Ground-state bootstrap of a circuit of five Josephson junctions on three islands

Superconducting islands 1, 2 and 3 and the ground, 0, are joined by the junctions 1–2, 1–3 (flux phase π), 2–0 (two pairs at a time), 2–3 and 3–0. A junction of the default area, 1, has capacitance C and Josephson energy 15, in units of e²/2C. H = 4nᵀc⁻¹n + V, where c is the capacitance matrix in units of C, nⱼ = −i ∂/∂φⱼ counts Cooper pairs, with no cut-off, and
  V = −15 cos φ₃ + 15 cos(φ₁ − φ₃) − 15 cos(φ₁ − φ₂) − 15 cos 2φ₂ − 15 cos(φ₂ − φ₃).
Bound the ground energy E₀ on both sides.

Bounds, including derived ones, are rounded outwards (lower ones down, upper ones up). Gaps and growth factors come from the printed numbers.

Here c = [2, −1, −1; −1, 3, −1; −1, −1, 3], so the charging energy is 4n₁² + 4n₁n₂ + 4n₁n₃ + 2.5n₂² + 3n₂n₃ + 2.5n₃². The ground state is invariant under (φ₁, φ₂, φ₃) → (−φ₁, −φ₂, −φ₃). For an angle θ, write i[H, θ] = 2κm with [θ, m] = i, and V′ = i[m, V]. The stationarity of m sin tθ is the recursion 2κt⟨m cos tθ m⟩ = ⟨V′ sin tθ⟩ − ½κt³⟨cos tθ⟩. For instance, at t = 1:
  θ = φ₁ − φ₃: κ = 2.5, m = 0.8n₁ + 0.2n₂ − 0.2n₃, V′ = −3 sin φ₃ − 15 sin(φ₁ − φ₃) + 9 sin(φ₁ − φ₂) + 6 sin 2φ₂ + 6 sin(φ₂ − φ₃)
    ⟨m cos θ m⟩ = −1.5 + 0.3⟨cos φ₁⟩ − 0.25⟨cos(φ₁ − φ₃)⟩ + 0.6⟨cos(φ₁ − φ₂)⟩ + 0.9⟨cos(φ₂ − φ₃)⟩ − 0.3⟨cos(φ₁ − 2φ₃)⟩ + 1.5⟨cos(2φ₁ − 2φ₃)⟩ − 0.9⟨cos(2φ₁ − φ₂ − φ₃)⟩ − 0.6⟨cos(φ₁ + 2φ₂ − φ₃)⟩ − 0.6⟨cos(φ₁ + φ₂ − 2φ₃)⟩ + 0.6⟨cos(φ₁ − 2φ₂ − φ₃)⟩
  θ = φ₁ − φ₂: κ = 2.5, m = 0.8n₁ − 0.2n₂ + 0.2n₃, V′ = 3 sin φ₃ − 9 sin(φ₁ − φ₃) + 15 sin(φ₁ − φ₂) − 6 sin 2φ₂ − 6 sin(φ₂ − φ₃)
    ⟨m cos θ m⟩ = 1.5 + 0.6⟨cos(φ₁ + φ₂)⟩ + 0.6⟨cos(φ₁ − φ₃)⟩ − 0.25⟨cos(φ₁ − φ₂)⟩ − 0.9⟨cos(φ₂ − φ₃)⟩ − 0.3⟨cos(φ₁ − φ₂ + φ₃)⟩ + 0.3⟨cos(φ₁ − φ₂ − φ₃)⟩ + 0.9⟨cos(2φ₁ − φ₂ − φ₃)⟩ − 1.5⟨cos(2φ₁ − 2φ₂)⟩ − 0.6⟨cos(φ₁ − 2φ₂ + φ₃)⟩ − 0.6⟨cos(φ₁ − 3φ₂)⟩

For a real periodic F, H is the local energy ε = (H exp F)/exp F plus a positive form in the operators ∂ⱼ − ∂ⱼF. Take
  F = 1.2 cos φ₃ − 1.2 cos(φ₁ − φ₃) + 1.2 cos(φ₁ − φ₂) + 0.7 cos 2φ₂ + 1.8 cos(φ₂ − φ₃)
  ∂₁F = 1.2 sin(φ₁ − φ₃) − 1.2 sin(φ₁ − φ₂)
  ∂₂F = 1.2 sin(φ₁ − φ₂) − 1.4 sin 2φ₂ − 1.8 sin(φ₂ − φ₃)
  ∂₃F = −1.2 sin φ₃ − 1.2 sin(φ₁ − φ₃) + 1.8 sin(φ₂ − φ₃)
  ε = −11.09 + 0.72 cos φ₁ − 2.16 cos φ₂ − 12 cos φ₃ − 0.84 cos(φ₁ + φ₂) + 9.84 cos(φ₁ − φ₃) − 9.84 cos(φ₁ − φ₂) − 8 cos 2φ₂ − 2.52 cos(φ₂ + φ₃) − 9.24 cos(φ₂ − φ₃) + 1.8 cos 2φ₃ − 0.72 cos(φ₁ − 2φ₃) + 0.72 cos(φ₁ − φ₂ + φ₃) − 0.72 cos(φ₁ − φ₂ − φ₃) + 2.52 cos(2φ₂ + φ₃) − 2.52 cos(2φ₂ − φ₃) + 2.16 cos(φ₂ − 2φ₃) + 1.8 cos(2φ₁ − 2φ₃) − 2.16 cos(2φ₁ − φ₂ − φ₃) + 1.8 cos(2φ₁ − 2φ₂) − 0.84 cos(φ₁ + 2φ₂ − φ₃) − 2.16 cos(φ₁ + φ₂ − 2φ₃) + 2.16 cos(φ₁ − 2φ₂ + φ₃) + 0.84 cos(φ₁ − 2φ₂ − φ₃) + 0.84 cos(φ₁ − 3φ₂) + 2.45 cos 4φ₂ + 2.52 cos(3φ₂ − φ₃) + 3.24 cos(2φ₂ − 2φ₃)
A sum of squares proves ε ≥ −37.1, so E₀ ≥ −37.1.

At level L, an operator O combines products of up to L of V's exponentials, and of up to L − 1 with one nⱼ. Every state has ⟨O†O⟩ ≥ 0, and the ground state is stationary and has ⟨O†[H, O]⟩ ≥ 0 too. The least and greatest ⟨H⟩ that they allow bound E₀, by exactly checked semidefinite duals. The gap is from the lower bound to the best trial energy, relative to the zero-point energy, E₀ − min V ≈ 15.2.

L | operators | lower, from ⟨O†O⟩ alone | lower | upper | gap | seconds
1 | 14 | −38.8 | −38.1 | none | 0.28 | 0.1
2 | 88 | −34.03 | −33.934 | −26.7 | 0.0012 | 38

Trial states give E₀ ≤ −30.6 (a product state) and E₀ ≤ −33.916 (all |nⱼ| ≤ 13). With constraints left out at level 2:

restriction | lower | distance from the best trial energy grows by
only multiples of one term's angle | −34.04 | ×6.9
no product of two exponentials | −34.66 | ×41
no new operator uses 2φ₂ | −34.04 | ×6.9

The constraints bound other means too. The last two columns are uncertified.

mean of | certified at level 2, with ⟨H⟩ ≤ the trial energy | an optimum of ⟨O†O⟩ ≥ 0 at level 1 | product state
cos(φ₁ − φ₂) | [0.12, 0.24] | 0.39 | 0.18
cos(φ₁ − φ₃) | [−0.24, −0.12] | −0.39 | −0.071
cos 2φ₂ | [0.7030, 0.7094] | 0.73 | 0.73
cos(φ₂ − φ₃) | [0.786, 0.808] | 0.58 | 0.76

O = 0.2 sin φ₃ − sin(φ₁ − φ₃) − sin(φ₁ − φ₂) − 0.5 sin(φ₂ − φ₃) has zero mean, ⟨O[H, O]⟩ ≤ 3.064 and ⟨O²⟩ ≥ 3.16, so E₁ − E₀ ≤ 0.970 (diagonalization gives 0.791). The harmonic approximation min V + ½Σω, with min V ≈ −49.145 and ω ≈ 5.74, 9.50, 18.15, gives −32.45, which is provably too high.